Certifying the spin gap of a 12-site piece of the triangular lattice in the Hubbard model

The sites, with one orbital each, lie on a triangular grid:

 1   2   3   4
   5       6
     7   8   9  10
      11      12

The 17 nearest-neighbour bonds are 1–2–3–4, 7–8–9–10, 1–5, 2–5, 3–6, 4–6, 5–7, 6–8, 6–9, 7–11, 8–11, 9–12 and 10–12. The Hamiltonian is H = −t Σ hᵢⱼ + U Σ nᵢ↑nᵢ↓, where hᵢⱼ = Σσ (c†ᵢσ cⱼσ + h.c.) hops along a bond. Here t = 1 and U = 6, so energies are in units of t.

For six electrons in this finite lattice model, E(S) is the lowest energy with total spin S. Which spin lies lowest, and by how much?

Bounds are rounded outwards (lower ones down, upper ones up). Gaps and ratios come from the rounded numbers.

The one-electron levels are −3.096, −2.253, −1.879, −1.591, 0, 0.347, 0.687, 1, 1.478, 1.532, 1.775 and 2, so six free electrons close a shell below a gap of 0.288. Site by site, the frontier orbitals are (0, 0.16, 0.46, 0.41, −0.16, 0.30, −0.46, −0.30, 0, 0, −0.41, 0) at −1.879 and (0.30, 0.24, −0.16, −0.25, 0.24, −0.24, −0.16, −0.24, 0.27, 0.46, −0.25, 0.46) at −1.591.

S | multiplets | free electrons | E(S) ≤ (Lanczos vector)
0 | 15,730 | −14.46 | −11.7903
1 | 23,166 | −14.17 | −11.7839
2 | 8,580 | −11.92 | −10.3585
3 | 924 | −8.47 | −8.4720

The trial states suggest Δ = E(1) − E(0) ≈ 0.0064, but a positive lower bound on Δ needs a lower bound on E(1) above −11.7903. We minimize ⟨H⟩ over moments for which ⟨A†B⟩ is a positive semidefinite matrix, and verify the dual solution in interval arithmetic. The sector enters as ⟨A†Z⟩ = 0 for Z = Σnᵢ − 6 and the total Sᶻ − S and S⁺, which annihilate a multiplet's top state. Moments are averaged over the four permutations of the sites that preserve H. Rung 0 draws A and B from 1, cᵢσ, nᵢ, nᵢ↑nᵢ↓, cᵢ↑cᵢ↓ and the spins Sᵢ, and each later rung adds a family, all together with adjoints, spin-rotated images and i ↔ j.

rung | added | moments | seconds | E(0) ≥ | E(1) ≥ | Δ ≥ | Δ ≤
0 | – | 233 and 422 | 0.3 | −14.4571 | −14.1685 | −2.3782 | 2.6732
1 | nᵢ↓cᵢ↑ on the 12 sites | 324 and 604 | 0.5 | −13.4651 | −12.7512 | −0.9609 | 1.6812
2 | Sᶻᵢcⱼ↑ + S⁻ᵢcⱼ↓ on the 17 bonds | 819 and 1642 | 4.7 | −12.3479 | −12.1401 | −0.3498 | 0.5640
3 | Sᶻᵢcₖ↑ + S⁻ᵢcₖ↓ on the 20 pairs i, k two bonds apart | 1857 and 3942 | 33 | −12.2545 | −12.0617 | −0.2714 | 0.4706
4 | Sᵢ×Sⱼ on the 17 bonds | 1914 and 4092 | 32 | −12.2545 | −12.0616 | −0.2713 | 0.4706

No rung proves Δ > 0: the last leaves 0.2777 between the bounds on E(1), which is 43 times the expected gap. The differences of each rung's two lower bounds, 0.7139, 0.2078, 0.1928 and 0.1929 from rung 1 on, are only estimates. At rung 2, a rotation-invariant mixture with only ⟨S²⟩ ≥ 2 has 819 moments and gives E(1) ≥ −12.3479, a loss of 0.2078. Keeping Sᶻ = 1 but dropping the condition on S⁺ gives −12.1402, a loss of 0.0001.

Some uncertified moments at rung 4, beside the symmetry-averaged trial states', are:

moment | S = 0, optimum | S = 0, trial | S = 1, optimum | S = 1, trial
⟨Sᶻ₁⟩ | 0.000 | 0.000 | 0.067 | 0.041
⟨Sᶻ₂⟩ | 0.000 | 0.000 | 0.059 | 0.032
⟨Sᶻ₃⟩ | 0.000 | 0.000 | 0.104 | 0.126
⟨Sᶻ₄⟩ | 0.000 | 0.000 | 0.114 | 0.144
⟨Sᶻ₆⟩ | 0.000 | 0.000 | 0.056 | 0.057
⟨Sᶻ₉⟩ | 0.000 | 0.000 | 0.031 | 0.005
⟨Sᶻ₁₀⟩ | 0.000 | 0.000 | 0.119 | 0.118
⟨h₁₂⟩ | 0.881 | 0.827 | 0.906 | 0.974
⟨h₂₃⟩ | 0.626 | 0.698 | 0.593 | 0.566
⟨h₂₅⟩ | 0.844 | 0.778 | 0.877 | 0.975
⟨h₃₄⟩ | 0.872 | 0.936 | 0.826 | 0.766
⟨h₃₆⟩ | 0.773 | 0.826 | 0.734 | 0.683
⟨h₄₆⟩ | 0.813 | 0.825 | 0.789 | 0.747
⟨h₆₈⟩ | 0.588 | 0.382 | 0.645 | 0.679
⟨h₆₉⟩ | 0.659 | 0.700 | 0.655 | 0.673
electrons per orbital at −3.096 | 1.854 | 1.869 | 1.863 | 1.885
electrons per orbital at −2.253 | 1.715 | 1.771 | 1.676 | 1.848
electrons per orbital at −1.879 | 1.367 | 1.763 | 1.172 | 0.981
electrons per orbital at −1.591 | 0.802 | 0.238 | 0.974 | 0.961

For other values of U the first rungs give these lower bounds on Δ.

U | E(0) ≤ | E(1) ≤ | difference | rung 1 | rung 2
−8 | −28.312 | −24.138 | 4.174 | 2.185 | 2.826
−2 | −16.513 | −15.826 | 0.687 | 0.267 | 0.498
1 | −13.732 | −13.548 | 0.184 | 0.104 | 0.156
2 | −13.158 | −13.042 | 0.116 | −0.142 | 0.027
4 | −12.334 | −12.292 | 0.042 | −0.609 | −0.191
8 | −11.414 | −11.426 | −0.012 | −1.218 | −0.464
16 | −10.654 | −10.692 | −0.038 | −1.763 | −0.700